Bounds on the strength of the ¹A₁ → ¹B₁ line of HNSi

HNSi is linear, in the order H–N–Si along z. It has N–H = 1.01 Å and N–Si = 1.56 Å. Ĥ is the Coulomb Hamiltonian of 10 electrons (12 more are frozen) in 9 orbitals: 5σ² 6σ² 7σ² 2π⁴ of Hartree–Fock (RHF) in cc-pVDZ, and the 4 virtual combinations closest to the STO-3G space. Its rounded integrals define a finite-basis problem, not the continuum one. Energies are in mEh, with totals counted from E(RHF) = −343.935 Eh. The Fock levels are 5σ −1073 (68% on N), 6σ −697 (54% on N), 7σ −416 (88% on Si), 2π −394 (77% on N), 3π 215 (77% on Si), 8σ 472 (41% on Si) and 9σ 761 (38% on N). Percentages are uncertified weights of orbitals on atoms and, below, of vectors in excitations i → a of the RHF determinant (only the largest are listed). The active orbitals are then relaxed to minimize the mean energy of the two states below (CASSCF), and keep their names.

ψ₀ is the lowest of 1436 ¹A₁ states and ψ₁ the lowest of 1308 ¹B₁ states (in C₂v), ω above it. In the full point group, either may be one component of a degenerate level. Bound T = |⟨ψ₁|Σx|ψ₀⟩|, with the sum over electrons, in bohr, and this component's oscillator strength f = ⅔ωT² (ω in Eh), given sharp floors under the next level of each symmetry. The trial pairs φ₀, φ₁ start from the determinant with RHF's occupations and its best combination of single excitations (rank 0/1), and are improved by configuration interaction up to the given excitation ranks. Bounds are rounded outwards. Widths are taken from the printed bounds; other table entries, intermediate steps and diagnostics use unrounded values.

As an exception, the bounds on f come from the printed ones on T and ω. The sines s₀ and s₁ and the margin e are rounded up.

ψ₁ is 84% 7σ → 3π and 7.4% 7σ 2π → 3π². The second levels, rounded down and proved by untimed Cholesky factorizations, are β = 135 for ¹A₁ (89% 2π → 3π) and 297 for ¹B₁ (66% 7σ 2π → 3π²). Filling the highest eigenvalues of x in these orbitals, 1.42, 0.76, 0, 0 and 0, with 10 electrons gives ‖Σx‖ ≤ 4.4.

A trial state with mean energy E and spread σ is within an angle tan θ ≤ σ/(β − E) of its target; call the resulting sines s₀ and s₁. Let t = |⟨φ₁|Σx|φ₀⟩|, and let Δ_j = √(‖Σx φ_j‖² − t²) be the size of whatever else the operator makes of φ_j. Splitting each ψ along and across its φ, Cauchy–Schwarz puts T within e = s₁Δ₀ + s₀Δ₁ + s₀s₁‖Σx‖ of t cos θ₀ cos θ₁.

At rank 4/5, tan θ₀ ≤ 49.89/(135 + 118.9) and tan θ₁ ≤ 33.57/(297 − 153.3), so s₀ = 0.193 and s₁ = 0.228. There t = 1.217, Δ₀ = 1.03 (57% 6σ → 3π and 17% 2π → 8σ) and Δ₁ = 1.56 (65% 7σ² → 3π² and 6.0% 7σ 2π → 3π 8σ). So e = 0.228×1.03 + 0.193×1.56 + 0.193×0.228×4.4 ≈ 0.73, and T lies between 0.9555×1.217 − e and 1.217 + e, in [0.4, 2.0]. Temple's corrections σ²/(β − E) are 9.80 and 7.84, which put ω in [264, 282] about E₁ − E₀ = 272.1.
trial pair | dimensions | ms | t | Δ₀ | Δ₁ | s₀ | s₁ | T | ω | f
rank 0/1 | 1/5 | 0.4 | 1.257 | 1.24 | 1.67 | 0.967 | 1.00 | [0, 8.4] | [−24800, 2050] | ≤ 97
rank 2/3 | 78/265 | 7 | 1.233 | 1.05 | 1.59 | 0.588 | 0.786 | [0, 5.1] | [60, 402] | [0, 7.0]
rank 3/4 | 298/678 | 56 | 1.223 | 1.05 | 1.55 | 0.552 | 0.621 | [0, 4.3] | [179, 375] | [0, 4.7]
rank 4/5 | 751/1077 | 260 | 1.217 | 1.03 | 1.56 | 0.193 | 0.228 | [0.4, 2.0] | [264, 282] | [0.02, 0.76]
rank 5/6 | 1163/1265 | 650 | 1.217 | 1.03 | 1.56 | 0.123 | 0.117 | [0.82, 1.59] | [270.3, 276.2] | [0.12, 0.47]
rank 6/7 | 1380/1305 | 990 | 1.216 | 1.03 | 1.56 | 0.0337 | 0.0113 | [1.14, 1.29] | [272.43, 272.75] | [0.236, 0.303]

At rank 6/7, 80% of e comes from the lower state's angle alone; the upper state is 144 below its β, and the lower one 254. T's interval, of first order in the errors, is 12% of its middle wide, while ω's, of second order, is 0.12%. This space has no diffuse or outer correlating orbitals, so the real line can lie far from the model's. The starting pair gives f = 0.293, inside the enclosure.

Varying N–Si, with new orbitals, rank 6/7 gives (omitting any geometry where the exact T or ω is too small, or ψ₁ is far from the starting φ₁):
N–Si | upper state | s₀ | s₁ | T | ω
1.40 Å | 88% 7σ → 3π | 0.0211 | 0.00652 | [1.244, 1.332] | [279.47, 279.62]
1.56 Å | 84% 7σ → 3π | 0.0337 | 0.0113 | [1.14, 1.29] | [272.43, 272.75]
1.80 Å | 78% 7σ → 3π | 0.0717 | 0.0173 | [0.95, 1.21] | [258.0, 259.1]

The energy ω falls at each step from 1.40 Å to 1.80 Å.